A moment hierarchy for spins 5/2 on a polyhedron of 3 triangles, 9 quadrilaterals, 3 pentagons and 1 hexagon

All 19 sites have spin s = 5/2. H = Σ J Sᵢ·Sⱼ over 33 bonds:
J = 1 on the path 1–2–…–19, 1–4, 1–13, 2–14, 3–15, 4–8, 5–8, 5–16, 6–17, 7–10, 9–12, 9–13, 11–18, 12–19, 15–19, 16–19
It has 6.1×10¹⁴ states and 6 site symmetries. Enclose its ground-state energy E₀.

Bounds, including those in the coupled state's steps, are rounded outwards (lower ones down, upper ones up). Gaps and percentages come from the printed bounds.

Luttinger–Tisza. As a matrix, J + diag(μ) ⪰ 0 for μ = 3.01 on {1,3,14}, 3 on {2}, 2.42 on {4,13,15}, 3.03 on {5,8,9,12,16,19} and 2.98 on {6,7,10,11,17,18}. Then H + ½Σ μSᵢ² is a sum of squares, and E₀ ≥ −½Σ μ s(s+1) = −½(3×3.01×8.75 + 3×8.75 + 3×2.42×8.75 + 6×3.03×8.75 + 6×2.98×8.75) ≥ −242.16. With s² instead, unentangled states have ⟨H⟩ ≥ −172.97.

Or split H into solvable pieces and their symmetry images, and add up the minima. S(A) sums the spins on the sites A:
  S₁·S(2,4,13) ≥ −(5/2)×(15/2 + 1) = −21.25; likewise S₃·S(2,4,15) and S₁₄·S(2,13,15)
  0.5 S₆·S(5,7,17) ≥ −0.5×(5/2)×(15/2 + 1) = −10.625 [6 images]
  0.5 S(4,5,8)² ≥ 0.5×(1/2)×(3/2) = 0.375; likewise S(9,12,13)² and S(15,16,19)²
  0.5 S₅·S(6,16) ≥ −0.5×(5/2)×(5 + 1) = −7.5; likewise S₈·S(7,9), S₉·S(8,10), S₁₂·S(11,19), S₁₆·S(5,17) and S₁₉·S(12,18)
Pairs in several pieces get their full J: 2×0.5 = 1 on 5–6, 5–16, 6–7, 6–17 (and pairs equivalent by symmetry). Subtract the squares' s(s+1) terms, 4.5×8.75 = 39.375. So E₀ ≥ −3×21.25 − 6×10.625 + 3×0.375 − 6×7.5 − 39.375 = −210.75. Luttinger–Tisza's optimum would make S₁·S(2,4,13) ≈ −26.2, below its minimum.

From above, couple spins of sizes a and b to c (a ⊗ b → c), step by step. In a coupled state Sᵢ acts as gᵢS(A) (projection theorem), with g = 1 at first. Joining A to B adds the energy K times the product S(A)·S(B), where K = Σ J gᵢgⱼ over the bonds between them:
  Align S(1,14) to 5: g = 1/2.
  Align S(2,4,15) to 15/2: g = 1/3.
  Align S(5,9,19) to 15/2: g = 1/3.
  Align S(6,8,10) to 15/2: g = 1/3.
  Align S(11,17) to 5: g = 1/2.
  Align S(12,16,18) to 15/2: g = 1/3.
  S(2,4,15) with S₃, 15/2 ⊗ 5/2 → 5: product (30 − 63.75 − 8.75)/2 = −21.25, K = 3×1×(1/3) = 1, energy −21.25; g scales by (63.75 − 21.25)/30 = 17/12 and −5/12.
  S(2,3,4,15) with S₁₃, 5 ⊗ 5/2 → 15/2: product (63.75 − 30 − 8.75)/2 = 12.5, K = 0, energy 0; g scales by (30 + 12.5)/63.75 = 2/3 and 1/3.
  S(6,8,10) with S₇, 15/2 ⊗ 5/2 → 5: product (30 − 63.75 − 8.75)/2 = −21.25, K = 3×1×(1/3) = 1, energy −21.25; g scales by (63.75 − 21.25)/30 = 17/12 and −5/12.
  S(6,7,8,10) with S(12,16,18), 5 ⊗ 15/2 → 25/2: product (168.75 − 30 − 63.75)/2 = 37.5, K = 0, energy 0; g scales by (30 + 37.5)/168.75 = 2/5 and 3/5.
  S(1,14) with S(2,3,4,13,15), 5 ⊗ 15/2 → 5/2: product (8.75 − 30 − 63.75)/2 = −42.5, K = 4×1×(17/54)×(1/2) + 2×1×(1/3)×(1/2) = 26/27, energy −1105/27; g scales by (30 − 42.5)/8.75 = −10/7 and 17/7.
  S(6,7,8,10,12,16,18) with S(11,17), 25/2 ⊗ 5 → 15/2: product (63.75 − 168.75 − 30)/2 = −67.5, K = 2×1×(17/90)×(1/2) + 4×1×(1/5)×(1/2) = 53/90, energy −39.75; g scales by (168.75 − 67.5)/63.75 = 27/17 and −10/17.
  S(5,9,19) with S(6,7,8,10,11,12,16,17,18), 15/2 ⊗ 15/2 → 2: product (6 − 63.75 − 63.75)/2 = −60.75, K = 4×1×(3/10)×(1/3) + 5×1×(27/85)×(1/3) = 79/85, energy < −56.461; g scales by 1/2 and 1/2.
  S(1,2,3,4,13,14,15) with S(5…12,16,17,18,19), 5/2 ⊗ 2 → 1/2: product (0.75 − 8.75 − 6)/2 = −7, K = 2×1×(1/6)×(289/378) + 1×(3/20)×(289/378) + 1×(1/6)×(17/21) + 1×(27/170)×(17/21) + 1×(27/170)×(289/378) > 0.7544, energy < −5.280.
So E₀ ≤ −2×21.25 − 1105/27 − 39.75 − 56.461 − 5.280 < −184.91, with S = 1/2.

Matrix-product states of spin 1/2 keeping 10, 30, 100 and 300 multiplets (110 s) certify E₀ ≤ −188.20, −190.74, −191.40 and −191.57. From below, minimize ⟨H⟩ over moments that obey ⟨O†O⟩ ≥ 0 for O in a growing span of operators, and two commutator conditions that any ground state meets. Quadratics are Sᵢ·Sⱼ, Sᵢ×Sⱼ and the symmetric traceless tensors SᵢᵃSⱼᵇ (also with i = j). Gaps are relative to the best trial energy, −191.57:
  the identity and the 19 spins, which is Luttinger–Tisza with the best μ (34 moments, <0.1 s): E₀ ≥ −241.71, gap 26%
  + quadratics on the 33 bonds (423 moments, 0.2 s): E₀ ≥ −194.48, gap 1.5%
  + quadratics on 90 pairs within distance 2 (1692 moments, 4 s): E₀ ≥ −193.49, gap 1.0%
  + ⟨[H, Sᵢ·Sⱼ×Sₖ]⟩ = 0 on connected sites (1692 moments, 4 s): E₀ ≥ −193.46, gap 0.99%
  + ⟨[O†, [H, O]]⟩ ≥ 0 on bonds (1692 moments, 4 s): no gain at this precision
So −10.183 ≤ E₀/19 ≤ −10.082. Entanglement gains at least −172.97 + 191.57 = 18.6, and the enclosure's width, 1.89, is 10% of that.

The quadratics gain 48.22 in reaching −193.49. That bound falls to −197.76 (9% of the gain lost) without Sᵢ·Sⱼ, falls to −230.67 (77% of the gain lost) without Sᵢ×Sⱼ and barely changes without the tensors.

Uncertified mean ⟨Sᵢ·Sⱼ⟩ in the last relaxation (trial state in brackets), for 45 of the 171 pairs:
  distance 1: −6.93 (−6.91) on 3 pairs like 1–2, −6.94 (−6.98) on 6 pairs like 1–4, −1.91 (−1.46) on 6 pairs like 4–5, −6.90 (−6.88) on 6 pairs like 5–6, −5.97 (−6.24) on 3 pairs like 5–8, −6.40 (−6.39) on 3 pairs like 5–16, −6.82 (−6.83) on 3 pairs like 6–7
  distance 2: 6.01 (6.03) on 3 pairs like 1–3
  distance 3: −0.39 (−0.32) on 6 pairs like 1–6
  distance 4: −0.31 (−0.26) on 6 pairs like 1–17
The pieces' gap of 10% arises as the trial state's unrounded correlations give S₁·S(2,4,13) ≈ −20.86 against −21.25, 0.5 S₆·S(5,7,17) ≈ −10.28 against −10.625, 0.5 S(4,5,8)² ≈ 4.0 against 0.375 and 0.5 S₅·S(6,16) ≈ −6.63 against −7.5.

With ⟨H⟩ at most the trial energy, quadratics and commutators certify that in any ground state ⟨Sᵢ·Sⱼ⟩, averaged over the 6 pairs like 4–5, is in [−2.74, −0.84], out of [−8.75, 6.25]. Likewise S(S+1) ≤ 14.9, so the total spin is at most 5/2.